Weighted clusters for the spin-1/2 Heisenberg model on a modulated simple cubic lattice, J = (1, 0.8, −0.5)

Spins 1/2 sit on an infinite simple cubic lattice with a periodic pattern of couplings. Its 3D cell has two sites (A1, A2), and A1(1,0,0) is A1 shifted by (1,0,0) cells. Each cell's six bonds form three symmetry classes:
class 1, J₁ = 1: A1–A1(1,0,0), A2–A2(0,1,0) (making chains)
class 2, J₂ = 0.8: A1–A1(0,1,0), A2–A2(1,0,0) (making chains)
class 3, J₃ = −0.5: A1–A2, A1–A2(0,0,1) (making chains)
H = Σ J Sᵢ·Sⱼ counts each bond once, with ħ = 1. Bound the ground-state energy per site, e.

Bounds are rounded outwards (lower ones down, upper ones up). Gaps and percentages come from the printed numbers.

Let c₁, c₂, c₃ be the means of ⟨S·S⟩ over each class. Then e = c₁ + 0.8 c₂ − 0.5 c₃. Adding angular momenta shows −c₃ ≥ −1/4 on a bond, 2c₁ + c₂ ≥ −5/4 on a three-arm star (A1, A1(1,0,0), A1(−1,0,0), A1(0,1,0)) and 2c₁ + 2c₂ ≥ −3/2 on a four-arm star (A1, A1(1,0,0), A1(−1,0,0), A1(0,1,0), A1(0,−1,0)). Multiplying by 0.5, 0.2 and 0.3 and summing gives e ≥ −0.8250.

Any state bounds e from above. These repeat a unit along the given cell vectors, perhaps with commuting or disjoint gates on top, so that interval arithmetic can evaluate them on the infinite lattice.
optimized unit | repeated by | e ≤
four unentangled spins | (1,1,0) (1,−1,0) (0,0,1) | −0.575 + 10⁻⁶
four spins with 12 commuting gates exp(−iθSᶻSᶻ), one a bond, in local axes | (1,1,0) (1,−1,0) (0,0,1) | −0.6759
one 16-site cluster | (2,−2,0) (1,1,1) (1,1,−1) | −0.6479
one 16-site cluster joined by four 4-site gates | (2,−2,0) (1,1,1) (1,1,−1) | −0.6850

For Anderson's cluster bound, spread one cell's total couplings, 2 for c₁, 1.6 for c₂ and −1 for c₃, over the matching terms in a cluster, to make an operator W. Averaged over its symmetry copies, ⟨W⟩ = 2e in the ground state, so e ≥ λ/2 for its lowest eigenvalue λ. The weights can be tuned, and other terms added with weights that cancel over equivalent places, since neither changes that average. These are six of 50 clusters tried with tuned weights, each the best trade-off of bound and simplicity in its size range, except V, picked as a weaker contrast:
I, a class-3 bond with four of its ten neighbours: A1, A2, A1(−1,0,0), A2(−1,0,0), A1(0,1,0), A1(0,−1,0)
II, a square with four of its 16 neighbours: A1, A2, A2(1,0,0), A1(1,0,0), A1(−1,0,0), A2(−1,0,0), A1(0,1,0), A1(0,−1,0)
III, a class-3 bond with eight of its ten neighbours: A1, A2, A1(0,1,0), A1(0,−1,0), A2(1,0,0), A2(−1,0,0), A1(1,0,0), A1(−1,0,0), A2(0,1,0), A2(0,−1,0)
IV, a class-3 bond with its ten neighbours: A1, A2, A1(0,0,−1), A2(0,0,1), A1(0,1,0), A1(0,−1,0), A2(1,0,0), A2(−1,0,0), A1(1,0,0), A1(−1,0,0), A2(0,1,0), A2(0,−1,0)
V, A1 with its six neighbours and six further sites: A1, A1(0,1,0), A1(0,−1,0), A1(1,0,0), A1(−1,0,0), A2, A2(0,0,1), A1(0,0,1), A1(0,0,−1), A1(1,1,0), A1(1,−1,0), A1(−1,1,0), A1(−1,−1,0)
VI, a class-3 bond with its ten neighbours and four further sites: A1, A2, A1(0,0,−1), A2(0,0,1), A1(0,1,0), A1(0,−1,0), A2(1,0,0), A2(−1,0,0), A1(1,0,0), A1(−1,0,0), A2(0,1,0), A2(0,−1,0), A1(0,1,−1), A1(0,−1,−1), A2(1,0,1), A2(−1,0,1)

The table has certified lower bounds on e, with the number of free weights in brackets. The gap is from a row's best bound to the best trial state's energy, relative to that energy's magnitude, 0.6850.
cluster | sites | bonds by class | equal weights | tuned weights | added pair terms | added four-site terms | gap | seconds
I | 6 | 1+3+2 | −1.0235 | −0.9144 (2) | −0.8867 (4) | none free | 29% | <0.1
II | 8 | 2+4+3 | −0.8380 | −0.7890 (2) | −0.7500 (5) | −0.7499 (11) | 9.5% | 0.2
III | 10 | 4+4+5 | −0.7756 | −0.7464 (1) | −0.7459 (3) | none free | 8.9% | 0.1
IV | 12 | 4+4+7 | −0.7787 | −0.7464 (2) | −0.7444 (6) | −0.7444 (20) | 8.7% | 0.6
V | 13 | 6+6+4 | −0.8150 | −0.7660 (3) | −0.7489 (8) | −0.7478 (24) | 9.2% | 2
VI | 16 | 4+8+11 | −0.8399 | −0.7464 (4) | −0.7339 (14) | not run | 7.1% | 22
On VI, tuned weights close 60% of the gap from −0.8399 and added pair terms 8.1%. The 12 sites of IV beat the 13 of V by 0.0034.

Number the sites of III from 1 to 10. Each row's terms share its weight evenly.
for | terms | equal weight | mean in a ground state of that W | tuned weight
c₁ | 1–7, 1–8, 2–9, 2–10 | 2 | −0.400 | 2
c₂ | 1–3, 1–4, 2–5, 2–6 | 1.6 | −0.341 | 1.6
c₃ | 1–2 | −0.2 | 0.149 | −1.4
c₃ | 3–9, 4–10, 5–7, 6–8 | −0.8 | 0.221 | 0.4
Equal weights let c₃ be 0.149 on 1–2 but 0.221 on the equivalent 3–9. Tuning gives these two terms the weights −1.4 and 0.10, and both means become 0.197 in a mixture of the tuned W's lowest states. For total Sᶻ = 1, 2, 3, 4, 5, W's lowest levels are −1.4933, −1.4933, −1.4933, −0.4789, 0.6500, and no other sector goes below the least of them. With these rounded weights, interval Cholesky factorization proves W ≥ −1.4934, so e ≥ −0.7467. The table's −0.7464 comes from a separate certificate, with the weights tuned to seven decimals.

That optimum still tells apart operators that the lattice makes equivalent. Added terms equalize the set below, the best of up to four tried, using one of the two further free weights.
added terms | mean beforehand | weight
S·S on 1–5, 1–6, 2–3, 2–4 | −0.200 | 0.1
S·S on 1–9, 1–10, 2–7, 2–8 | −0.216 | −0.1
The four earlier weights are now 2, 1.6, −1.43, 0.43. With this rounding, W ≥ −1.4919, so e ≥ −0.7460, a gain of 0.0007. The table's −0.7459 comes from a separate certificate, with all three free weights tuned to seven decimals.

The best lower bound is the table's entry for VI with added pair terms, whose certificate isn't printed. So −0.7339 ≤ e ≤ −0.6850, which is 0.1100 to 0.1589 below the unentangled state's −0.575. Quantum Monte Carlo on 1200 sites at temperature 1/40 gives an uncertified −0.6910 ± 0.0001, 88% of the way from the lower bound to the upper.
uncertified mean | optimum of cluster VI | best trial state | difference × coefficient in e
c₁ | −0.3793 | −0.3428 | 0.0365
c₂ | −0.3314 | −0.3058 | 0.0205
c₃ | 0.1788 | 0.1951 | −0.0082
The last column adds up to 0.0488, which differs from cluster VI's gap of 0.0489 owing to rounding.

Retuning cluster III, without added terms, at other values of J₃ gives these bounds, beside its uncertified means:
J₃ | e ≥ | c₁ | c₂ | c₃
−1.1 | −0.8763 | −0.37 | −0.32 | 0.23
−0.9 | −0.8311 | −0.37 | −0.32 | 0.22
−0.7 | −0.7875 | −0.38 | −0.32 | 0.21
−0.3 | −0.7098 | −0.39 | −0.33 | 0.16
−0.1 | −0.6833 | −0.40 | −0.34 | 0.09
0.3 | −0.7406 | −0.38 | −0.33 | −0.31
Used as a trial state at another J₃, the original ground state has energy e + (c₃)(J₃ + 0.5), which can't be below that row's bound. Since e ≤ −0.6850, J₃ = −0.1 gives c₃ ≥ (−0.6833 + 0.6850)/0.4 ≥ 0.004.